Closed-walk bounds for the Γ-matrix Kitaev model on a four-coordinated hexagonal net, K = (1, 1, 1)

Spins 3/2, each with five anticommuting Hermitian matrices Γ that square to 1, sit on an infinite four-coordinated hexagonal net. Its 3D cell has twelve sites (A1 to A12), and A7(1,1,0) is A7 shifted by (1,1,0) cells. Each cell's 24 bonds form three symmetry classes:
class 1, K₁ = 1: A1–A2, A3–A7(1,1,0), A4–A6(−1,0,0), A5–A8, A9–A11, A10–A12 (making dimers)
class 2, K₂ = 1: A1–A3, A1–A3(−1,0,0), A2–A6, A2–A6(−1,−1,0), A4–A5, A4–A5(0,1,0), A7–A9, A7–A9(0,−1,0), A8–A10(0,0,1), A8–A10(1,0,1), A11–A12(1,0,0), A11–A12(0,−1,0) (making chains)
class 3, K₃ = 1: A1–A4, A2–A7, A3–A11, A5–A12(0,−1,1), A6–A8, A9–A10 (making dimers)
A site uses a different Γ for each of its bonds in H = Σ K ΓᵢΓⱼ. Bound the ground-state energy per site, e, without assuming a flux sector.

Bounds are rounded outwards (lower ones down, upper ones up). Gaps come from the printed bounds.

Kitaev's mapping turns H into free Majorana fermions with conserved bond signs uᵢⱼ = −uⱼᵢ = ±1. For the best signs, e = −⟨|ε|⟩/2, averaged over the eigenvalues ε of Mᵢⱼ = iKuᵢⱼ. Row sums show |ε| ≤ 4. The moments μₙ = ⟨εⁿ⟩ count closed walks, and odd loops cancel against their reverses. Let w₁, w₂, w₃, w₄ be the mean product of iu around these loops, from −1 (π flux) to 1:
w₁: A1–A2–A6–A4(1,0,0)–A1(1,0,0)–A3, twelve hexagons a cell
w₂: A1–A2–A6–A8–A5–A4, six hexagons a cell
w₃: A1–A3–A1(1,0,0)–A4(1,0,0)–A6–A8–A5–A4, twelve octagons a cell
w₄: A1–A2–A7–A9–A10–A12–A11(−1,0,0)–A3(−1,0,0), twelve octagons a cell
With ΣK² = 4 at A1,
  μ₂ = 4
  μ₄ = 28
  μ₆ = 232 + 12w₁ + 6w₂
  μ₈ = 2092 + 288w₁ + 144w₂ + 16w₃ + 16w₄
  μ₁₀ = 19864 + 4860w₁ + 2430w₂ + 480w₃ + 480w₄ + 460v
where −1 ≤ v ≤ 1 averages the 276 further loops a cell that 10 steps can trace.

Cauchy–Schwarz gives e ≥ −√μ₂/2 ≥ −1.0000. An even polynomial that touches t = |ε| from above at 3/2 and 3 uses more:
  8019 + 6075t² − 432t⁴ + 16t⁶ − 13122t = (2t − 3)²(t − 3)²(99 + 36t + 4t²) ≥ 0.
Averaging gives 13122⟨|ε|⟩ ≤ 23935 + 192w₁ + 96w₂, which is at most 24223, at w₁ = 1 and w₂ = 1. So e ≥ −24223/26244 > −0.9230.

For a trial sector, take u = 1 along each bond as listed, but −1 on A8–A10(0,0,1), A8–A10(1,0,1) and A3–A11, repeated in every cell. Then w₁ = 1, w₂ = 1, w₃ = 1 and w₄ = 1, and this sector has μ₄ = 28 and μ₆ = 250. Hölder's inequality gives e ≤ −√(μ₂³/μ₄)/2 ≤ −0.7559, and polynomials under |ε| of degree 8, 12 and 32 give −0.8420, −0.8720 and −0.8948. An uncertified band sum is −0.8978.

Any even polynomial above |ε| on [0, 4] bounds e from below once every loop is given its worst flux. A linear program picks one of each degree, and Sturm's theorem checks it. An entry keeps the bound of an earlier polynomial, of the same or a lower degree, where that is higher. The last two columns describe the uncertified optimum, and like the gap they use the loop relations.
degree | loop types | e ≥ | with loop relations | relative gap to −0.8948 | touches at t | w₁, w₂, w₃, w₄
2 | 0 | −1.0000 | −1.0000 | 12% | 2.0 | –
4 | 0 | −0.9533 | −0.9533 | 6.5% | 1.7, 4.0 | –
6 | 2 | −0.9219 | −0.9219 | 3.0% | 1.4, 3.1 | 1, 1
8 | 4 | −0.9170 | −0.9136 | 2.1% | 1.2, 2.8, 4.0 | 1, 1, 1, 1
10 | 32 | −0.9142 | −0.9078 | 1.5% | 1.1, 2.5, 3.5 | 1, 1, 1, 1
12 | 126 | −0.9142 | −0.9052 | 1.2% | 1.0, 2.3, 3.3, 4.0 | 1, 1, 1, 1
Loops of types 1 and 2 merge into one of type 3, whose sign is their product. That relation requires w₁ + w₂ − w₃ ≤ 1. Without the relations, the optimum at degree 8 has w₁ = 1, w₂ = 1 and w₃ = −1, which makes the left side 3.

The best lower bound is the table's entry for degree 12 with loop relations, from a separate polynomial that isn't printed. So −0.9052 ≤ e ≤ −0.8948. At degree 12 with the loop relations, w₁ ≤ −0.32 would force e ≥ −0.8946, so over 34% of those hexagons have zero flux; and w₂ ≤ −0.36 would force e ≥ −0.8946, so over 32% of those hexagons have zero flux. The 0.0104 between the bounds is too wide for this energy argument to fix the sign of w₁, w₂ or w₃. Only w₁, w₂ and w₃ were tested in this way.